Uncertainty principles compared for an inverse-square-plus-quartic potential in two dimensions

(a) A particle in two dimensions has H = −∇² + V with V = 2r⁴ + 3/r² (ħ²/2m = 1). E₀ is its lowest energy with angular momentum ℓ = 1. Find which inequalities for the kinetic energy T bound E₀, and how well.
(b) As in (a), with V = 2r⁴ + 5/r² and ℓ = 2.
(c) As in (a), with V = 2r⁴ + 7/r² and ℓ = 3.

Bounds are rounded outwards (lower ones down, upper ones up). Gaps and percentages come from the rounded numbers as printed.

(a) Writing ψ = re^(iθ)f(r) makes f a radial function in 4 dimensions, with ∇²f = f″ + 3f′/r and weight r³.

The radial field r^q has divergence (q + 3)r^(q − 1), so Cauchy–Schwarz gives 4T⟨r^(2q)⟩ ≥ (q + 3)²⟨r^(q − 1)⟩². The power means ⟨r^k⟩^(1/k) grow with k.

Hardy, q = −1. T ≥ ⟨1/r²⟩, so H ≥ U = 2r⁴ + 4/r², and
  r²(U − 6) = 2r⁶ − 6r² + 4 = (r² − 1)²(2r² + 4) ≥ 0
gives E₀ ≥ 6.

Coulomb, q = 0. With s = 1/⟨1/r⟩, T ≥ 9/(4s²), while ⟨r⁴⟩ ≥ s⁴ and ⟨1/r²⟩ ≥ 1/s². So ⟨H⟩ ≥ F = 2s⁴ + 21/(4s²), and
  s²(F − 43/6) = 2s⁶ − 43s²/6 + 21/4 = (s² − 7/6)²(2s² + 17/21) + (27/7)(s² − 28/27)² ≥ 0
gives E₀ ≥ 43/6 > 7.16.

Heisenberg, q = 1. With s = √⟨r²⟩, T ≥ 4/s², while ⟨r⁴⟩ ≥ s⁴ and ⟨1/r²⟩ ≥ 1/s². So ⟨H⟩ ≥ F = 2s⁴ + 7/s², and
  s²(F − 216/25) = 2s⁶ − 216s²/25 + 7 = (s² − 6/5)²(2s² + 24/5) + 11/125 ≥ 0
gives E₀ ≥ 216/25 = 8.64.

Upper bound. The mean energy of any trial state is at least E₀. The state f = r e^(−ar²/2) has ⟨rⁿ⁺²⟩/⟨rⁿ⟩ = (n + 6)/(2a), and kinetic energy 3a/2. So ⟨H⟩ = 3a/2 + 24/a² + 3a/2, which has a minimum near a = 2.52, and a = 5/2 gives E₀ ≤ 15/4 + 96/25 + 15/4 = 567/50 = 11.34.

So 8.64 ≤ E₀ ≤ 11.34, a gap of 43% of the height above the bottom of the well (6.30). Numerically (uncertified) E₀ ≈ 11.249. On the same scale the lower bounds 6.00, 7.16 and 8.64 miss it by 83%, 65% and 41%, and the upper by 1.4%.

(b) Writing ψ = r²e^(2iθ)f(r) makes f a radial function in 6 dimensions, with ∇²f = f″ + 5f′/r and weight r⁵.

The radial field r^q has divergence (q + 5)r^(q − 1), so Cauchy–Schwarz gives 4T⟨r^(2q)⟩ ≥ (q + 5)²⟨r^(q − 1)⟩².

Hardy, q = −1. T ≥ 4⟨1/r²⟩, so H ≥ U = 2r⁴ + 9/r², and
  r²(U − 41/4) = 2r⁶ − 41r²/4 + 9 = 2r²(r² − 5/4)² + 5(r² − 107/80)² + 71/1280 ≥ 0
gives E₀ ≥ 41/4 = 10.25.

Coulomb, q = 0. With s = 1/⟨1/r⟩, T ≥ 25/(4s²), while ⟨r⁴⟩ ≥ s⁴ and ⟨1/r²⟩ ≥ 1/s². So ⟨H⟩ ≥ F = 2s⁴ + 45/(4s²), and
  s²(F − 95/8) = 2s⁶ − 95s²/8 + 45/4 = 2s²(s² − 3/2)² + 6(s² − 131/96)² + 119/1536 ≥ 0
gives E₀ ≥ 95/8 = 11.875.

Heisenberg, q = 1. With s = √⟨r²⟩, T ≥ 9/s², while ⟨r⁴⟩ ≥ s⁴ and ⟨1/r²⟩ ≥ 1/s². So ⟨H⟩ ≥ F = 2s⁴ + 14/s², and
  s²(F − 69/5) = 2s⁶ − 69s²/5 + 14 = 2s²(s² − 3/2)² + 6(s² − 61/40)² + 37/800 ≥ 0
gives E₀ ≥ 69/5 = 13.8.

Upper bound. The state f = r e^(−ar²/2) has ⟨rⁿ⁺²⟩/⟨rⁿ⟩ = (n + 8)/(2a), and kinetic energy 7a/3. So ⟨H⟩ = 7a/3 + 40/a² + 5a/3, which has a minimum near a = 2.71, and a = 8/3 gives E₀ ≤ 56/9 + 45/8 + 40/9 = 391/24 < 16.292.

A more flexible state does better. Take f = (1 + r²)φ with φ = r e^(−7r²/4), so that f′/φ = −7r³/2 − r/2 + 1/r. Averaging over the normalized φ², ⟨rⁿ⁺²⟩/⟨rⁿ⟩ = (n + 8)/7, so ⟨1/r²⟩ = 7/6, ⟨r²⟩ = 8/7, ⟨r⁴⟩ = 80/49, ⟨r⁶⟩ = 960/343 and ⟨r⁸⟩ = 1920/343. Then
  norm = ⟨r⁴ + 2r² + 1⟩ = 80/49 + 16/7 + 1 = 241/49
  kinetic = ⟨49r⁶/4 + 7r⁴/2 − 27r²/4 − 1 + 1/r²⟩ = 240/7 + 40/7 − 54/7 − 1 + 7/6 = 1363/42
  potential = ⟨2r⁸ + 4r⁶ + 2r⁴ + 5r² + 10 + 5/r²⟩ = 3840/343 + 3840/343 + 160/49 + 40/7 + 10 + 35/6 = 97145/2058
and E₀ ≤ (1363/42 + 97145/2058)/(241/49) = 27322/1687 < 16.196.

So 13.800 ≤ E₀ ≤ 16.196, a gap of 26% of the height above the bottom of the well (9.22). Numerically (uncertified) E₀ ≈ 16.1813. On the same scale the lower bounds 10.250, 11.875 and 13.800 miss it by 64%, 47% and 26%, and the upper bounds 16.292 and 16.196 by 1.2% and 0.16%.

(c) Writing ψ = r³e^(3iθ)f(r) makes f a radial function in 8 dimensions, with ∇²f = f″ + 7f′/r and weight r⁷.

The radial field r^q has divergence (q + 7)r^(q − 1), so Cauchy–Schwarz gives 4T⟨r^(2q)⟩ ≥ (q + 7)²⟨r^(q − 1)⟩².

Hardy, q = −1. T ≥ 9⟨1/r²⟩, so H ≥ U = 2r⁴ + 16/r², and
  r²(U − 15) = 2r⁶ − 15r² + 16 = 2r²(r² − 3/2)² + 6(r² − 13/8)² + 5/32 ≥ 0
gives E₀ ≥ 15.

Coulomb, q = 0. With s = 1/⟨1/r⟩, T ≥ 49/(4s²), while ⟨r⁴⟩ ≥ s⁴ and ⟨1/r²⟩ ≥ 1/s². So ⟨H⟩ ≥ F = 2s⁴ + 77/(4s²), and
  s²(F − 171/10) = 2s⁶ − 171s²/10 + 77/4 = (s² − 17/10)²(2s² + 22/5) + (12/5)(s² − 33/20)² ≥ 0
gives E₀ ≥ 171/10 = 17.1.

Heisenberg, q = 1. With s = √⟨r²⟩, T ≥ 16/s², while ⟨r⁴⟩ ≥ s⁴ and ⟨1/r²⟩ ≥ 1/s². So ⟨H⟩ ≥ F = 2s⁴ + 23/s², and
  s²(F − 77/4) = 2s⁶ − 77s²/4 + 23 = 2s²(s² − 7/4)² + 7(s² − 29/16)² + 1/256 ≥ 0
gives E₀ ≥ 77/4 = 19.25.

Upper bound. Take f = φ = r² e^(−7r²/4), so that f′/φ = 2/r − 7r/2. Averaging over the normalized φ², ⟨rⁿ⁺²⟩/⟨rⁿ⟩ = (n + 12)/7, so ⟨1/r²⟩ = 7/10, ⟨r²⟩ = 12/7 and ⟨r⁴⟩ = 24/7. Then
  kinetic = ⟨49r²/4 − 14 + 4/r²⟩ = 21 − 14 + 14/5 = 49/5
  potential = ⟨2r⁴ + 7/r²⟩ = 48/7 + 49/10 = 823/70
and E₀ ≤ 49/5 + 823/70 = 1509/70 < 21.56.

So 19.25 ≤ E₀ ≤ 21.56, a gap of 18% of the height above the bottom of the well (12.8). Numerically (uncertified) E₀ ≈ 21.517. On the same scale the lower bounds 15.00, 17.10 and 19.25 miss it by 51%, 35% and 18%, and the upper by 0.34%.